Closed-form bounds for a C₁₈H₁₂ non-Kekulé diradical with four hexagons in the Hubbard model

The molecule is C₁₈H₁₂, with the SMILES [CH2]c1ccc2c(c1)cc1c3c(cccc32)C=C[CH]1. Its 18 carbons, numbered in that order, have one π orbital each, and the 21 bonds are 1–2–…–7, 8–9–…–15, 16–17–18, 2–7, 5–15, 6–8, 9–18, 10–15 and 11–16. The Hamiltonian is H = −t Σ hᵢⱼ + U Σ nᵢ↑nᵢ↓, where hᵢⱼ = Σσ (c†ᵢσ cⱼσ + h.c.) hops along a bond. Here t = 1 and U = 2, so energies are in units of t.

We bracket E₀, the lowest energy of this finite lattice model with 18 π electrons, from the bond graph and its spectrum. Working figures are rounded, while bounds come from interval arithmetic.

Bounds are rounded outwards (lower ones down, upper ones up), and working figures to the nearest. Gaps and percentages come from the printed bounds, and a percentage after “at least” is rounded down.

The graph is bipartite, with the 10 atoms 1, 3, 5, 7, 8, 10, 12, 14, 16 and 18 on one sublattice and eight on the other, so by Lieb's theorem the ground state has spin 1. Its adjacency matrix A has two zero eigenvalues, and the others are ±x, where y = x² solves y⁸ − 21y⁷ + 179y⁶ − 808y⁵ + 2111y⁴ − 3268y³ + 2930y² − 1392y + 268 = 0. So x = 2.5281, 2.1264, 1.7569, 1.6261, 1.2330, 1.1075, 1 and 0.7806. Dropping the repulsion gives E₀ ≥ −2Σx ≥ −24.318.

At half filling the repulsion equals Σ(nᵢ − 1)². Give each atom all of its repulsion and half of each hop. Its d neighbours act as one orbital with hopping √d/2, so that star's lowest energy is 0.5 − √(0.25 + d). With one of degree 1, 10 of degree 2 and seven of degree 3, E₀ ≥ −0.6181 − 10×1.0000 − 7×1.3028 = −19.7377.

Langer and Mattis's bound splits H − 9 by spin, into two copies of Tσ + 0.5Σsᵢ(nᵢσ − ½), where Tσ is one spin's hopping and sᵢ = 2nᵢ,−σ − 1 = ±1 is conserved. With s the diagonal matrix of those signs, each is at least −½tr√(A² + 0.25 − 0.5(As + sA)). Changing sign on one sublattice reverses only the last term, so by concavity it can be dropped:
E₀ ≥ 9 − tr√(A² + 0.25) ≈ 9 − 2(2.5771 + 2.1844 + 1.8267 + 1.7012 + 1.3305 + 1.2151 + 1.1180 + 0.9270) − 2×0.5 = −17.7600, and the certified bound is E₀ ≥ −17.761.

For upper bounds, let the two spins fill the negative levels of −A with opposite staggered potentials ±Δ. At Δ = 0.3, with ω = √(x² + Δ²), each eigenvalue ±x contributes −x²/ω to the hopping energy and Δ/ω to the total staggered moment.

x | eigenvalues | ω | x²/ω | Δ/ω
2.5281 | 2 | 2.546 | 2.510 | 0.118
2.1264 | 2 | 2.147 | 2.106 | 0.140
1.7569 | 2 | 1.782 | 1.732 | 0.168
1.6261 | 2 | 1.654 | 1.599 | 0.181
1.2330 | 2 | 1.269 | 1.198 | 0.236
1.1075 | 2 | 1.147 | 1.069 | 0.262
1.0000 | 2 | 1.044 | 0.958 | 0.287
0.7806 | 2 | 0.836 | 0.729 | 0.359
0.0000 | 2 | 0.300 | 0.000 | 1.000

The hopping energy is −23.802, and the moment per atom is m = 0.3057. Each atom's double occupancy is (1 − mᵢ²)/4, and uneven moments only lower the total, so this spin-density wave's repulsion is at most 9(1 − m²) ≈ 8.159, and E₀ ≤ −15.642. A self-consistent unrestricted determinant reaches −15.780, with |n↑ − n↓| = 0.74 (1), 0.44 (8), 0.42 (7), 0.32 (3, 16, 18), 0.27 (12, 14), 0.24 (4, 5), 0.22 (2), 0.20 (17), 0.18 (6, 13), 0.17 (9), 0.15 (15), 0.14 (11) and 0.13 (10) on the atoms in brackets.

A product of singlets puts the six-electron ground state on the hexagons {2, 3, 4, 5, 6, 7} and {9, 10, 11, 16, 17, 18} (at most −5.4094 each) and the two-electron one on 12–13 and 14–15 (1 − √5 = −1.2361 each), and leaves one electron on each of atoms 1 and 8. The other seven bonds average to zero, so E₀ ≤ −13.290.

With the unrestricted determinant, −17.761 ≤ E₀ ≤ −15.780, a gap of 13% of that state's binding energy from separate atoms. A matrix-product state of bond dimension 200 reaches −16.741, so at least 48% of that gap is on the upper side. Redoing the closed-form constructions at other U gives:

U | E₀ ≥ | ≤ spin-density wave | ≤ product of singlets | gap to the best of these
0.5 | −22.412 | −22.099 | −18.081 | 1.4%
1 | −20.691 | −19.899 | −16.325 | 4.0%
4 | −13.524 | −9.603 | −8.994 | 41%
8 | −8.803 | −5.123 | −5.040 | 72%
16 | −4.968 | −2.608 | −2.613 | 90%